Consistent marginals for the spin-(1, ½, ½) XY branched chain with single-ion anisotropy

Each cell n ∈ ℤ has spins aₙ, bₙ and cₙ of lengths 1, ½ and ½ (ħ = 1), and

H = Σₙ [−aˣₙcˣₙ − cˣₙaˣₙ₊₁ − 0.5 (aʸₙcʸₙ + cʸₙaʸₙ₊₁) − 1.5 aˣₙbˣₙ − 0.75 aʸₙbʸₙ − 0.25 (aᶻₙ)²].

Bound the ground-state energy per cell, e, by requiring a cluster's density matrix to look translation invariant.

Gaps and percentages come from the printed, rounded numbers, unless stated otherwise.

On the consecutive sites c₁, a₂, b₂, c₂, a₃ (written c₁…a₃), sharing each term equally among its copies gives

K = −aˣ₂cˣ₂ − (1/2) (cˣ₁aˣ₂ + cˣ₂aˣ₃ + aʸ₂cʸ₂) − (1/4) (cʸ₁aʸ₂ + cʸ₂aʸ₃) − (3/2) aˣ₂bˣ₂ − (3/4) aʸ₂bʸ₂ − (1/8) [(aᶻ₂)² + (aᶻ₃)²],

whose translates add up to H. The sectors of K begin at −1.96194 for even parity of the number of steps down from all spins up and −1.96194 for odd. So e ≥ −1.9620 (bounds are verified and rounded outwards). Averaged over translations, the true state has the same reduced density matrix (marginal) on c₁a₂ and c₂a₃, and minimizing ⟨K⟩ under that condition raises the bound to −1.9499. To see what matters, each row below requires one more operator to have the same mean on all its copies in the cluster. Each was picked for its gain and simplicity, from up to 13 tried at that step.

operator | copies' means in the previous optimal density matrix | e ≥ | part of the full gain so far | lost if only this row is dropped (from unrounded values)
(aˣₙ)² | 0.951, 0.993 | −1.9572 | 40% | 44%
(aᶻₙ)² | 0.52, 0.62 | −1.9521 | 82% | 24%
cˣₙaˣₙ₊₁ | 0.476, 0.468 | −1.9502 | 98% | 15%
cᶻₙaᶻₙ₊₁ | −0.052, −0.067 | −1.9499 | 100% | 3%

The multipliers of these conditions add terms that cancel between translates. Rounded, they give the certificate

K′ = −aˣ₂cˣ₂ − 0.1 cˣ₁aˣ₂ − 0.9 cˣ₂aˣ₃ − 0.5 aʸ₂cʸ₂ − 0.25 cʸ₁aʸ₂ − 0.25 cʸ₂aʸ₃ − 1.5 aˣ₂bˣ₂ − 0.75 aʸ₂bʸ₂ − 0.2 (aᶻ₂)² − 0.05 (aᶻ₃)² − 0.35 (aˣ₂)² + 0.35 (aˣ₃)² + 0.05 cᶻ₁aᶻ₂ − 0.05 cᶻ₂aᶻ₃.

The sectors of K′ begin at −1.94995 for even parity and −1.94995 for odd. So e ≥ −1.9500. The last row's −1.9499 uses the multipliers before rounding, in a separate certificate.

Matrix-product states of bond dimension χ give e ≤ −1.9434 (χ = 2), −1.94465 (χ = 4) and −1.94466 (χ = 8 to 32). The best product state found has −1.87946, so the correlation energy is about 0.06520. The table's three lower bounds impose no condition, equal means for the terms of H, and equal marginals. The gap from the third to −1.94466 is given relative to the correlation energy.

best cluster tried of each length | states | no condition | terms of H | marginals | gap | time
c₁…c₂ | 24 | −1.964 | −1.964 | −1.964 | 30% | 0.03 s
c₁…a₃ | 72 | −1.9620 | −1.956 | −1.9499 | 8.0% | 0.04 s
a₁…c₂ | 144 | −1.961 | −1.9508 | −1.9498 | 7.9% | 0.1 s
a₁…a₃ | 432 | −1.961 | −1.9464 | −1.94536 | 1.1% | 2 s
b₁…c₃ | 576 | −1.9540 | −1.9458 | −1.94519 | 0.81% | 4 s

Hence −1.94519 ≤ e ≤ −1.94466. The lower bound comes from the marginals on b₁…c₃, by a separate certificate that is not printed. On b₁…c₃, operators outside H close 54% of the gap left at −1.9458.

uncertified mean (a selection) | optimum on 5 spins | on 8 | trial state
aˣₙcˣₙ | 0.470 | 0.475 | 0.476
cˣₙaˣₙ₊₁ | 0.470 | 0.475 | 0.476
aʸₙcʸₙ | 0.065 | 0.054 | 0.052
cʸₙaʸₙ₊₁ | 0.065 | 0.055 | 0.052
aˣₙbˣₙ | 0.478 | 0.481 | 0.482
aʸₙbʸₙ | 0.125 | 0.115 | 0.113
(aᶻₙ)² | 0.532 | 0.532 | 0.532
(aˣₙ)² | 0.958 | 0.964 | 0.965

The optimum has entropy 1.00 bits on c₁…a₃ but 1.28 on c₁a₂, a drop that no translation-invariant state can have. On b₁…c₃ the drop is 0.12 bits.

With coefficient g on O = (aᶻₙ)², equal marginals within b₁…c₃ and freshly optimized trial states with χ ≤ 16 give:

g | e ≥ | e ≤ | product state | gap | ⟨O⟩ at the optimum | in the trial state
−0.125 | −1.87972 | −1.87919 | −1.81362 | 0.81% | 0.515 | 0.515
−0.25 | −1.94519 | −1.94466 | −1.87946 | 0.81% | 0.532 | 0.532
−0.375 | −2.01281 | −2.01229 | −1.94752 | 0.80% | 0.550 | 0.550
−0.5 | −2.08257 | −2.08205 | −2.01777 | 0.81% | 0.567 | 0.567
−0.75 | −2.22837 | −2.22787 | −2.16473 | 0.79% | 0.600 | 0.600